From density inequalities to an energy bound: Cu²⁵⁺

Cu²⁵⁺ (beryllium-like copper) has 4 electrons and a fixed nucleus, with H = Σᵢ(−½∇ᵢ² − 29/rᵢ) + W (continuum, nonrelativistic, atomic units), where W sums 1/rᵢⱼ over 6 pairs. A state with density ρ has kinetic energy T ≥ K∫ρ^(5/3) with K = 2.235 (Lieb–Thirring, with Frank, Hundertmark, Jex and Nam's constant), and ⟨W⟩ ≥ D(ρ) − C∫ρ^(4/3) with C = 1.68 (Lieb–Oxford), where D is the Hartree energy. Use them to bound Cu²⁵⁺'s lowest energy E.

Bounds are rounded outwards (lower ones down, upper ones up). Gaps and percentages come from the printed numbers.

The Hartree–Fock determinant 1s² 2s² ¹S gives E ≤ −1006.5. It has T = 1006.5 against K∫ρ^(5/3) = 696.1, and a repulsion 23.2 below its Hartree energy against the allowance C∫ρ^(4/3) = 46.1 (ρ spherically averaged). So Lieb–Thirring gives away 310.4, or 31% of T, and Lieb–Oxford 22.9.

Without W, Lieb–Thirring gives E ≥ −1.471 × 29² × 4^(1/3) ≥ −1964, where the exact shells give −29²(2/2 + 2/8) ≥ −1051.3. To keep W, use D(ρ) ≥ ∫Vρ − D(σ), which drops D(ρ − σ) ≥ 0. Here σ is a sum of Gaussians of charges q and radii a, with the potential V = Σq erf(r/a)/r. Then E ≥ 4μ − D(σ) + ∫min[Kρ^(5/3) − Cρ^(4/3) − (29/r − V + μ)ρ], minimized over ρ at each point. With (q, a) = (0.03, 0.002), (0.22, 0.0093), (0.89, 0.029), (2.86, 0.076) and μ = −140, E ≥ −1925. That is still 873.7 below the bare shells.

Instead, apply Lieb–Thirring only to a share ε of T, just to tame the concave term, and keep the rest exact. As f(ρ) = εKρ^(5/3) − Cρ^(4/3) ≥ −C²ρ/(4εK), that costs about εT + 4C²/(4εK) = 1006.5ε + 1.26/ε, which suggests ε ≈ 0.035. The full bound is best at ε = 0.035, which leaves 4 electrons in h = −0.4825∇² − 29/r + V − C²/(0.14K), a shift of about 9.02. Then (q, a) = (1.58, 0.033), (2.42, 0.17) gives D(σ) ≤ 68.84 (the unrounded sum of self-energies near 30.2, 13.7 and a cross term near 24.9) and, per electron, the lower bounds 1s² −396.15, 2s² −97.11, so E ≥ −986.52 − 68.84 ≥ −1055.4.

A better line under f is a tangent to its convex envelope g, taken at the local value of σ: f(ρ) ≥ g(σ) + g′(σ)(ρ − σ). For ε = 0.045, g = f above ρ = (C/(2εK))³ = 583, where the determinant has about 1.4 electrons. Now h = −0.4775∇² − 29/r + V + g′(σ), with (q, a) = (0.23, 0.017), (1.45, 0.039), (2.29, 0.17). The tables give its terms at a few radii (adding V's parts as rounded), and then its filled levels beside the unscreened ones.

r | σ | V | g′(σ)
0.05 | 927 | 4.6 + 27.0 + 14.8 = 46.4 | −5.90
0.1 | 65.3 | 2.3 + 14.5 + 13.6 = 30.4 | −7.02
0.2 | 21 | 1.1 + 7.2 + 10.3 = 18.6 | −7.02
0.5 | 0.0147 | 0.46 + 2.90 + 4.58 = 7.94 | −7.02

subshell | electrons | −29²/(1.91n²) | determinant's orbital energy | level ≥
1s | 2 | −440 | −392 | −391.58
2s | 2 | −110 | −89.7 | −95.47

With D(σ) ≤ 68.87 (the unrounded sum of self-energies near 1.24, 21.5, 12.3 and cross terms near 8.85, 3.48, 21.5) and ∫[σg′(σ) − g(σ)] ≤ 8.60, E ≥ −974.10 − 68.87 − 8.60 ≥ −1051.6. Other shares, with σ refitted, give:

ε | constant shift: E ≥ | tangent: E ≥ | gain
0.01 | −1119.8 | −1119.8 | none
0.02 | −1066.8 | −1066.7 | 0.1
0.09 | −1094.9 | −1060.8 | 34.1
0.2 | −1235.8 | −1100.5 | 135.3

Evaluating each step in the determinant splits the gap (uncertified):

step | constant, ε = 0.035 | tangent, ε = 0.045
Lieb–Oxford | 22.90 | 22.90
Lieb–Thirring on εT | 10.86 | 13.97
replacing f by a line | 14.30 | 7.57
D(ρ − σ) | 0.11 | 0.03
the rest (orbital relaxation, mesh and rounding) | 0.73 | 0.63

The pointwise, constant and tangent bounds miss the determinant by 91%, 4.9% and 4.5% of its energy. In the last, Lieb–Oxford causes 51% of the gap. With only 4 electrons, −1051.6 is 0.3 below the bound with no repulsion at all. Onsager's smearing, which needs no share of T, gives the best bound, E ≥ −1022.4. The pointwise, constant and tangent bounds took 0.4, 0.4 and 2 seconds, but the constant one started from the σ of Onsager's bound, which took 0.7.